An electron and a repulsive charge in a disc with a magnetic field: Temple and Lehmann bounds

In effective atomic units, H = ½(−i∇ + A)² + 1/r acts in the 2D continuum region r < 0.5, with ψ = 0 at r = 0.5. The vector potential A_φ = 4r describes a uniform field B = 8. States go as e^(imφ). Enclose E, the second level with m = 0. Levels are counted within that sector.

Bounds, including intermediate ones, are rounded outwards (lower ones down, upper ones up). Gaps and percentages come from the printed numbers.

If E < ρ ≤ E₃, the third level, then (H − E)(H − ρ) ≥ 0. That gives Temple's E ≥ ⟨H⟩ − variance/(ρ − ⟨H⟩) whenever ⟨H⟩ < ρ. Here ½(m/r + A_φ)² = 8r². Since 1/r + 8r² ≥ 3.77, and the third level without it is at least 149.7, E₃ ≥ 153.4. Rounding down, take ρ = 153.

Put r = ½x and write the radial function as f(x). On 0 < x < 1,
  Hf = [−2x f″ − 2f′ + (2 + 2x³)f]/x.
The measure is x dx, and f needs f(1) = 0. In two dimensions ⟨H²⟩ diverges without the cusp f′(0) = f(0), so that is imposed too. The first three basis functions are
  f₁ = 1 + x − 2x²,  Hf₁ = 18 − 4x + 2x² + 2x³ − 4x⁴
  f₂ = x² − x³,  Hf₂ = −8 + 20x − 2x² + 2x⁴ − 2x⁵
  f₃ = x³ − x⁴,  Hf₃ = −18x + 34x² − 2x³ + 2x⁵ − 2x⁶
i, j | ⟨fᵢ, fⱼ⟩ | ⟨fᵢ, Hfⱼ⟩ | ⟨Hfᵢ, Hfⱼ⟩
1, 1 | 17/60 | 1139/210 | 78899/630
1, 2 | 1/28 | 143/180 | 25519/770
2, 2 | 1/168 | 283/1260 | 9188/495
1, 3 | 3/140 | 11/21 | 108926/3465
2, 3 | 1/252 | 493/2772 | 876514/45045
3, 3 | 1/360 | 533/3465 | 2016227/90090

The 2×2 secular equation 1305ε² − 124392ε + 1864042 = 0 has roots 18.625 and 76.696 (rounded up), so E ≤ 76.696. Lehmann's vector, which maximizes the Temple bound, is near
  f = f₁ − 8f₂ = 1 + x − 10x² + 8x³,
  Hf = 82 − 164x + 18x² + 2x³ − 20x⁴ + 16x⁵,
with ⟨H⟩ = 8930/117 ≈ 76.3 and variance 2606. Subtracting 2606/76.7 ≈ 34.0 gives E ≥ 42.3.
The 3×3 secular equation ε³ − 278.830ε² + 18243.2ε − 249271 ≈ 0 has roots 18.598, 70.731 and 189.51 (rounded up), so E ≤ 70.731. Lehmann's vector is near
  f = 3f₁ − 40f₂ + 26f₃ = 3 + 3x − 46x² + 66x³ − 26x⁴,
  Hf = 374 − 1280x + 970x² − 46x³ − 92x⁴ + 132x⁵ − 52x⁶,
with ⟨H⟩ = 41938/591 ≈ 70.96 and variance 146.9. Subtracting 146.9/82.04 ≈ 1.79 gives E ≥ 69.17.

More polynomials close the gap, which is given relative to Δ = E₃ − E ≈ 89.9:
functions | Ritz upper | Temple with Ritz's vector | Lehmann lower | gap/Δ | seconds
2 | 77 | 42 | 42 | 0.39 | 0.003
3 | 70.8 | 68.5 | 69.2 | 0.018 | 0.003
4 | 70.15 | 69.16 | 69.83 | 0.0036 | 0.005
5 | 70.071 | 70.042 | 70.058 | 1.4e-4 | 0.006
7 | 70.068308 | 70.068230 | 70.068266 | 4.7e-7 | 0.009
9 | 70.068304777 | 70.068304705 | 70.068304741 | 4.0e-10 | 0.01

The lower bound that each floor gives, with three functions (the last is min Hψ/ψ for a polynomial with two nodes):
floor | ρ | Lehmann
potential's minimum | 153.4 | 69.23
local energy | 159.9 | 69.35
At ρ = 153, raising the lower bound from 69.2 to 70.068304741 closes 54% of the 3-function gap.

Local-energy bounds on the lowest level at five values of m:
m | lower | upper
1 | 38.112 | 38.113
0 | 18.596 | 18.597
−1 | 30.112 | 30.113
−2 | 49.007 | 49.008
−3 | 73.474 | 73.475
So E lies above the lowest levels of m = 1, 0, −1 and −2, and below every level of m = −3.